The head of the 1 ← 0 band of ¹³⁸Ba¹⁰B

For the ⁴Σ⁻ state of ¹³⁸Ba¹⁰B, with electron spin ignored, let ρ = r/(2.562 Å) > 0 be the scaled bond length and z = 1 − 1/ρ. At rotational quantum number J, in cm⁻¹,

H_J = 0.2751(−d²/dρ² + J(J + 1)/ρ²) + V, V = 154000z² − 86000z³ − 415000z⁴ + 23000z⁵ + 4000000z⁶.

The constant B = 0.2751 belongs to the reduced mass 9.3351 u. V was fitted to B3LYP/def2-TZVPP energies from 2.23 to 3.06 Å (rms error 1 cm⁻¹ about its unrounded minimum) and made to keep a single well outside that range; the rounded numbers define H_J.

Its eigenvalues are E(v, J), v = 0, 1, …. The R branch has lines R(J) = E(1, J + 1) − E(0, J). Find a J at which they stop rising and turn back, and prove it. All claims are about this model, not about experiment.

Bounds, including derived ones, are rounded outwards (lower ones down, upper ones up). Widths come from the rounded bounds, not all of which are printed.

An uncertified grid solution has rotational constants B₀ = 0.274237 and B₁ = 0.272491. With m = J + 1 the lines are then near 406.62 + 0.546728m − 0.001746m², highest at J ≈ 155.6. The centrifugal term −4Dm³, with D = 0.2751²/154000 = 4.91×10⁻⁷, moves this to 127.6, and the grid's own lines peak at J = 118. A proof needs opposite signs for

R(118) − R(117) = E(1, 119) − E(1, 118) − E(0, 118) + E(0, 117),
R(119) − R(118) = E(1, 120) − E(1, 119) − E(0, 119) + E(0, 118).

Upper bounds alone decide neither. Sharp lower bounds up to v = 1 need a rough one on v = 2. Sturm's theorem gives V ≥ 117500(z + 0.005)² − 13 on z < 1. This Kratzer potential has the exact levels 117500·1.005²·(1 − g/n²) − 13, with g = 117500/0.2751 = 427117.412 and n = v + ½ + √(g + (J + ½)²). Hence E(2, 117) ≥ 4563.8 (n = 666.520829), E(2, 118) ≥ 4624.6 (n = 666.698511), E(2, 119) ≥ 4685.9 (n = 666.877650) and E(2, 120) ≥ 4747.6 (n = 667.058246).

At J = 119, the 2 functions ρ^(731.8 + k) exp(−710ρ), k = 0, 1, have Ritz values θ = 4021.146, 4401.462, rounded up. The residuals (H − θᵢ)φᵢ of the Ritz vectors have the Gram matrix

G ≈ [25.33, −0.6099; −0.6099, 95.62].

The distances to 4685.9 are d = 664.8, 284.4. Lehmann's lower bounds are the eigenvalues of the matrix form of Temple's formula,

θᵢδᵢⱼ − Gᵢⱼ/√(dᵢdⱼ) ≈ [4021.107, 0.001; 0.001, 4401.125],

namely E(0, 119) ≥ 4021.107 and E(1, 119) ≥ 4401.125.

The table's first two rows take their upper bounds from ρ^731.8 to ρ^732.8, times exp(−710ρ), and each later row adds one power at either end. Widths of enclosures are relative to 2B = 0.5502, the spacing of lines near the band's origin. Bounds that are not printed are kept to 7 decimals. Lehmann's times leave out optimizing the Kratzer potential and the exponents.

lower bounds | width of E(0, 119) | width of E(1, 119) | R(118) − R(117) | R(119) − R(118) | time
Kratzer | 3990% | 10600% | [−80, 80] | [−80, 81] | 200 ms
Lehmann, 2 functions | 7.1% | 61% | [−0.43, 0.41] | [−0.40, 0.43] | 20 ms
Lehmann, 4 functions | 0.013% | 60% | [−0.33, 0.34] | [−0.34, 0.34] | 30 ms
Lehmann, 6 functions | 0.0018% | 0.032% | [0.00440, 0.00483] | [−0.00156, −0.00121] | 30 ms
Lehmann, 8 functions | 3.6×10⁻⁵% | 0.0059% | [0.004563, 0.004627] | [−0.001431, −0.001361] | 30 ms
Lehmann, 10 functions | 1.8×10⁻⁵% | 3.6×10⁻⁵% | [0.0045957, 0.0045962] | [−0.0013945, −0.0013940] | 40 ms

Both signs are first decided with 6 functions. The last row gives

J | E(0, J) | E(1, J + 1) | R(J)
117 | [3897.6385371, 3897.6385372] | [4339.8609698, 4339.8609699] | [442.2224326, 442.2224328]
118 | [3959.1474560, 3959.1474561] | [4401.3744846, 4401.3744848] | [442.2270285, 442.2270288]
119 | [4021.1230909, 4021.1230910] | [4463.3487253, 4463.3487254] | [442.2256343, 442.2256345]

So the R branch of ¹³⁸Ba¹⁰B turns back at J = 118, about 35.6 cm⁻¹ above the band's origin. The rigid estimate 155.6 is 38 lines too late, and the corrected one, 127.6, is 10 lines too late.

Gaps and ratios use the printed bounds unless stated. Intermediate decimals and uncertified values are each rounded from full precision, but the formula for the lines and both estimates of J use the printed constants.